The order of the levels of a sum of two powers

In the continuum in three dimensions, H = −∇² + V(r) (ħ = 1, mass ½), with V(r) = r⁴ + 4√r. A level's label starts with its number of radial nodes plus one. In what order do the lowest levels come, and how short a proof does each step have?

Bounds are rounded outwards (lower ones down, upper ones up), and each staircase's heights away from the curve that it bounds, sometimes with an extra margin. Gaps between levels come from the printed numbers.

At a fixed energy ε, the reduced radial function obeys w″ = Qw, with Q = ℓ(ℓ + 1)/r² + (V − ε). By Sturm's theorem its zeros count the sector's levels below ε, and raising Q can only remove zeros. So a staircase above Q can prove that one level is below ε, and a staircase below Q that the next is above. The table lists consecutive levels from a validated integration, with the running number of states, not counting spin. It then gives the uncertified kinetic energy, the gap to the next level, between the middles of their intervals and relative to the lower one's kinetic energy, a separating ε, and the fewest steps found for the two staircases, with at most 60 each and round radii.

level | E between | states | ⟨T⟩ | gap | ε | steps
1s | 7.407 and 7.408 | 1 | 2.87 | 133% | 9 | 5 + 2
1p | 11.219 and 11.220 | 4 | 5.11 | 79% | 13 | 9 + 3
1d | 15.277 and 15.278 | 9 | 7.62 | 5.4% | – | none found
2s | 15.689 and 15.690 | 10 | 8.11 | 48% | 18 | 6 + 5
1f | 19.598 and 19.599 | 17 | 10.4 | 7.5% | – | none found
2p | 20.381 and 20.382 | 20 | 11.1 | 34% | 23 | 12 + 9
1g | 24.16 and 24.17 | 29 | 13.3 | 8.0% | 24.7 | 30 + 58
2d | 25.233 and 25.234 | 34 | 14.2 | 2.4% | – | none found
3s | 25.575 and 25.576 | 35 | 14.5 | – | – | –

Three of these pairs of staircases are written out below. On a step of height ±k², let a be k times its length. Then y = w′/w becomes k(y + k tanh a)/(k + y tanh a) for +k², and k(y − k tan a)/(k + y tan a) for −k². w starts at zero, and the last step adds a zero if it's entered with y < −k. A wall is an infinitely high step, which starts w at zero or ends the count. Each row gives the radius where a step ends, its height (proved in interval arithmetic), a, the new y and the zeros so far. The proof itself uses unrounded a and y.

For 1p < 13, Q = 2/r² − 13 + 4√r + r⁴, and a staircase above Q must give at least one zero:
r | height | a | y | zeros
0.195 | wall | – | ∞ | 0
0.36 | 41.37 | 1.061 | 8.182 | 0
0.52 | 4.85 | 0.3524 | 3.954 | 0
0.68 | −2.64 | 0.2600 | 2.138 | 0
1.2 | −5.15 | 1.180 | −1.026 | 0
1.45 | −2.81 | 0.4191 | −2.436 | 0
1.7 | 1.26 | 0.2806 | −5.238 | 0
2.25 | 19.03 | 2.399 | 5.228 | 1
∞ | wall | – | – | 1

For 1d > 13, Q = 6/r² − 13 + 4√r + r⁴, and a staircase below Q must give no zeros:
r | height | a | y | zeros
0.66 | 4.21 | 1.354 | 2.345 | 0
1.7 | −2.43 | 1.621 | −1.154 | 0
∞ | 2.64 | – | k ≈ 1.625 | 0

For 2s < 18, Q = −18 + 4√r + r⁴, and a staircase above Q must give at least two zeros:
r | height | a | y | zeros
0.67 | −14.5 | 2.551 | −5.683 | 0
1.35 | −10 | 2.150 | −0.2275 | 1
1.6 | −6.3 | 0.6275 | −2.192 | 1
1.85 | −0.8 | 0.2236 | −5.411 | 1
2.35 | 18.7 | 2.162 | 5.489 | 2
∞ | wall | – | – | 2

For 1f > 18, Q = 12/r² − 18 + 4√r + r⁴, and a staircase below Q must give no zeros:
r | height | a | y | zeros
0.72 | 8.81 | 2.137 | 3.052 | 0
0.96 | −0.22 | 0.1126 | 1.728 | 0
1.7 | −3.49 | 1.382 | −1.379 | 0
1.95 | −0.29 | 0.1346 | −2.224 | 0
∞ | 5.2 | – | k ≈ 2.280 | 0

For 2p < 23, Q = 2/r² − 23 + 4√r + r⁴, and a staircase above Q must give at least two zeros:
r | height | a | y | zeros
0.14 | wall | – | ∞ | 0
0.26 | 80.6 | 1.077 | 11.33 | 0
0.37 | 8.7 | 0.3245 | 5.560 | 0
0.49 | −5.9 | 0.2915 | 2.864 | 0
0.61 | −11.8 | 0.4122 | 0.9982 | 0
1.3 | −14.3 | 2.609 | 3.820 | 1
1.55 | −11.4 | 0.8441 | 0.009520 | 1
1.7 | −8.7 | 0.4424 | −1.386 | 1
1.85 | −5.2 | 0.3421 | −2.804 | 1
2.05 | 0.9 | 0.1897 | −5.893 | 1
2.55 | 26 | 2.550 | 6.041 | 2
∞ | wall | – | – | 2

For 1g > 23, Q = 20/r² − 23 + 4√r + r⁴, and a staircase below Q must give no zeros:
r | height | a | y | zeros
0.75 | 16.33 | 3.031 | 4.060 | 0
0.92 | 5.18 | 0.3869 | 2.955 | 0
1.05 | 0.45 | 0.08721 | 2.179 | 0
1.2 | −2.66 | 0.2446 | 1.329 | 0
1.7 | −4.26 | 1.032 | −1.023 | 0
1.85 | −2.52 | 0.2381 | −1.669 | 0
2 | −0.01 | 0.01500 | −2.229 | 0
2.25 | 3.65 | 0.4776 | −2.864 | 0
∞ | 12.57 | – | k ≈ 3.545 | 0